7 repelling beads joined by 9 springs

Classical beads a to g move in three dimensions. Each of the springs ab, ae, bc, be, bg, cd, cf, de, fg has the energy r²/2, and each of the 21 pairs of beads adds 1/r, r being their distance. Springs can cross. Enclose the lowest energy E₀.

Bounds are rounded outwards (lower ones down, upper ones up), the best c down, and energies in other dimensions up. Gaps come from the printed bounds.

For any w > 0, 1/r ≥ m(w) − wr²/2 with m = (3/2)w^(1/3), and equality at w = 1/r³. Giving each pair a weight w leaves Σ m(w) plus a quadratic form in the positions, with the matrix Ω = L − L(w), where L is the springs' graph Laplacian and L(w) that of the weights. So Ω ⪰ 0 proves E₀ ≥ Σ m(w).

Equal weights. The degrees are 2, 4, 3, 2, 3, 2, 2, and det(λ − L) = λ(λ⁶ − 18λ⁵ + 128λ⁴ − 458λ³ + 863λ² − 804λ + 287). Its lowest nonzero root, 0.9636, must cover the eigenvalue 7w of L(w), so w = 0.1376 (rounded down) and E₀ ≥ 16.26.

Paths. There are 9, 9, 3 pairs at graph distances D = 1, 2, 3. Try w = c/D³. By Cauchy–Schwarz a pair's r² is at most D times the sum of r² along a shortest path, so it loads each spring there by c/D², shared equally among such paths. The loads, divided by c, are
bg: 1 + 3/4 + (3/2)/9 = 1.9167
bc: 1 + 3/4 + (7/6)/9 = 1.8796
cf: 1 + 2/4 + (3/2)/9 = 1.6667
ab be cd: 1 + 2/4 + 1/9 = 1.6111
de: 1 + 2/4 + (2/3)/9 = 1.5741
fg: 1 + 1/4 + (7/6)/9 = 1.3796
ae: 1 + 1/4 = 1.25
Loads up to 1 keep Ω ⪰ 0, so c ≈ 0.5217. The unrounded c gives m ≈ 1.20756, 0.60378, 0.40252 and E₀ ≥ 17.50. Testing Ω directly allows c = 0.6424, for 18.76.

Free weights. E is convex in the Gram matrix of the beads, so its minimum in 6 dimensions is easy to find, and its unrounded distances give the best w, here rounded down.
pairs | D | r | w | m
ab | 1 | 1.195 | 0.585 | 1.25452
ae | 1 | 1.061 | 0.836 | 1.41306
bc | 1 | 1.283 | 0.473 | 1.16872
be | 1 | 1.178 | 0.612 | 1.27353
bg | 1 | 1.316 | 0.439 | 1.14002
cd | 1 | 1.224 | 0.545 | 1.22525
cf | 1 | 1.227 | 0.541 | 1.22224
de | 1 | 1.197 | 0.583 | 1.25309
fg | 1 | 1.122 | 0.708 | 1.33691
ac | 2 | 2.341 | 0.0779 | 0.64062
ad | 2 | 2.217 | 0.0918 | 0.67666
ag | 2 | 2.363 | 0.0757 | 0.63454
bd | 2 | 1.733 | 0.192 | 0.86535
bf | 2 | 1.854 | 0.156 | 0.80748
ce | 2 | 1.718 | 0.197 | 0.87280
cg | 2 | 1.635 | 0.228 | 0.91637
df | 2 | 2.450 | 0.0679 | 0.61195
eg | 2 | 2.476 | 0.0658 | 0.60557
af | 3 | 3.048 | 0.0353 | 0.49206
dg | 3 | 2.684 | 0.0517 | 0.55880
ef | 3 | 2.759 | 0.0476 | 0.54362
Ω has the diagonal 0.298, 1.543, 0.938, 0.469, 0.659, 0.444, 0.432, and exact elimination finds only the positive pivots 0.298, 0.966, 0.736, 0.177, 0.001, 0.005. So E₀ ≥ 19.5131. Weights of 14 digits (<0.01 s) give 19.519940, and with the best of 150 descents in 3D,
19.519940 ≤ E₀ ≤ 19.519941.

Relative to the upper bound, the gap is 17% with equal weights, 10% with paths, 3.9% with the best c and under 0.0001% with free weights. The relaxed optimum spans 2 dimensions (numerically), with Σx² = 7.33, 3.71 along its principal axes. In a ground state the form ½ Σ Ω_ij x_i·x_j of the 14-digit weights can't exceed their gap, 1×10⁻⁶. Past its lowest 3, the eigenvalues of that Ω exceed 0.40, so the squared distances from a plane sum to at most 5×10⁻⁶. In 1D the best found is 22.879.